Casimir bounds for Fe₄Mn as a cubane with a dangling site

Sites 1, 2, 3, 5 are Fe³⁺ (s = 5/2); site 4 is Mn²⁺ (s = 5/2). H = Σ J Sᵢ·Sⱼ over 7 bonds (model values, cm⁻¹):
J = 60 on 1–2, 1–3, 2–3
J = 20 on 1–4, 2–4, 3–4
J = 10 on 4–5
Bound E₀, the lowest of its 7776 energies, by splitting H into solvable pieces.

Bounds are rounded outwards (lower ones down, upper ones up). Gaps, the slack and its shares come from the printed numbers.

If H is a sum of pieces, E₀ is at least the sum of their lowest eigenvalues. S(A) sums the spins on the sites A, so S(A)² = Σ s(s+1) + 2Σ Sᵢ·Sⱼ. Two such spins of sizes a and b, coupled to c (written a ⊗ b → c), have S(A)·S(B) = [c(c+1) − a(a+1) − b(b+1)]/2. Images are under the 6 symmetries generated by (2 3) and (1 2).

Minimizing each bond, E₀ ≥ −3×60×(5/2)×(5/2 + 1) − 3×20×(5/2)×(5/2 + 1) − 10×(5/2)×(5/2 + 1) = −2187.5. That would need S₄·S(1,2,3,5) = −4×8.75 = −35, below its minimum −27.5.

A star is a site with some of its neighbours. A linear program shares the couplings among stars:
  20 S₁·S(2,3,4) ≥ −20×(5/2)×(15/2 + 1) = −425; likewise S₂·S(1,3,4) and S₃·S(1,2,4)
  10 S₁·S(2,3) ≥ −10×(5/2)×(5 + 1) = −150; likewise S₂·S(1,3) and S₃·S(1,2)
  10 S₄·S₅ ≥ −10×(5/2)×(5/2 + 1) = −87.5
Pairs in several pieces get their full J: 2×20 + 2×10 = 60 on 1–2 (and pairs equivalent by symmetry). So E₀ ≥ −3×425 − 3×150 − 87.5 = −1812.5. No weights do better: ⟨Sᵢ·Sⱼ⟩ = −7.5 on 1–2, 1–3, 2–3; −6.25 on 1–4, 2–4, 3–4; −8.75 on 4–5 obeys all such inequalities at this energy. But it makes S(1,2,3,4)² = 35 + 2×(−3×7.5 − 3×6.25) = −47.5, below its minimum 0.

Adding triangles and tetrahedra:
  10 S(1,2,3,4)² ≥ 0
  20 S(1,2,3)² ≥ 20×(1/2)×(3/2) = 15
  10 S₄·S₅ ≥ −10×(5/2)×(5/2 + 1) = −87.5
Pairs in several pieces get their full J: 40 + 20 = 60 on 1–2. Subtract the squares' s(s+1) terms, 100×8.75 = 875. So E₀ ≥ 15 − 87.5 − 875 = −947.5. Bicliques such as S(1,2)·S(3,4) gain nothing.

S(A)², S(B)² and S(A)·S(B) commute, so mixed pieces are solvable too, bonded or not:
  10 S₄·S(1,2,3,5) + 4 S(1,2,3,5)² is least at 5/2 ⊗ 3 → 1/2: 10×(−10) + 4×12 = −52
  10 S₄·S(1,2,3) + 19 S(1,2,3)² is least at 5/2 ⊗ 1/2 → 2: 10×(−1.75) + 19×0.75 = −3.25
  −8 S₅·S(1,2,3) + 7 S(1,2,3)² is least at 5/2 ⊗ 1/2 → 3: −8×1.25 + 7×0.75 = −4.75
Pairs in several pieces get their full J: 38 + 14 + 8 = 60 on 1–2; 2×10 = 20 on 1–4; 8 − 8 = 0 on 1–5. Subtract the squares' s(s+1) terms, 94×8.75 = 822.5. So E₀ ≥ −52 − 3.25 − 4.75 − 822.5 = −882.5.

Any state's mean energy bounds E₀ from above. A collinear state with 2, 4 down frustrates 1–3, 2–4 and gives −2×375 − 2×125 − 62.5 + 125 + 375 = −562.5. In a coupled state Sᵢ acts as gᵢS(A) (projection theorem), with g = 1 at first. Joining A to B adds the energy K times the product S(A)·S(B), where K = Σ J gᵢgⱼ over the bonds between them:
  S₂ with S₃, 5/2 ⊗ 5/2 → 2: product (6 − 8.75 − 8.75)/2 = −5.75, K = 60, energy −345; g scales by 1/2 and 1/2.
  S₁ with S(2,3), 5/2 ⊗ 2 → 1/2: product (0.75 − 8.75 − 6)/2 = −7, K = 2×60×(1/2) = 60, energy −420; g scales by (8.75 − 7)/0.75 = 7/3 and −4/3.
  S(1,2,3) with S₅, 1/2 ⊗ 5/2 → 3: product (12 − 0.75 − 8.75)/2 = 1.25, K = 0, energy 0; g scales by (0.75 + 1.25)/12 = 1/6 and 5/6.
  S(1,2,3,5) with S₄, 3 ⊗ 5/2 → 1/2: product (0.75 − 12 − 8.75)/2 = −10, K = 20×(7/18) + 2×20×(−1/9) + 10×(5/6) = 35/3, energy −350/3.
So E₀ ≤ −345 − 420 − 350/3 = −2645/3, with S = 1/2.

method | certified E₀ | relative gap to −882.080
7 bonds | ≥ −2187.50 | 148%
+ 23 stars | ≥ −1812.50 | 105%
+ 5 triangles and tetrahedra | ≥ −947.50 | 7.4%
+ 3 bicliques | ≥ −947.50 | 7.4%
3 pieces as above | ≥ −882.50 | 0.048%
SDP, ⟨O†O⟩ ≥ 0 for O linear in the spins (4 moments, <0.1 s) | ≥ −904.17 | 2.5%
SDP, O quadratic (20 moments, <0.1 s) | ≥ −882.135 | 0.0062%
collinear | ≤ −562.50 | 36%
coupled | ≤ −881.66 | 0.048%
diagonalization (blocks ≤ 120, <0.1 s) | −882.081 to −882.080 | 0

Uncertified ⟨Sᵢ·Sⱼ⟩, averaged over images, in one of the degenerate ground states (coupled state in brackets): −4.25 (−4.25) on 1–2, −0.58 (−0.56) on 1–4, −8.25 (−8.33) on 4–5. The last split's slack, −882.08 + 882.5 = 0.42, divides among its pieces by how far their means in that state (from unrounded correlations) exceed their minima:
piece | mean | minimum | share with images
10 S₄·S(1,2,3) + 19 S(1,2,3)² | −3.04 | −3.25 | 50%
−8 S₅·S(1,2,3) + 7 S(1,2,3)² | −4.582 | −4.75 | 40%
10 S₄·S(1,2,3,5) + 4 S(1,2,3,5)² | −51.958 | −52 | 10%

Diagonalization finds S = 1/2 for the ground state. It puts other total spins, led by 3/2, above −865.79, so at least 16.29 cm⁻¹ higher.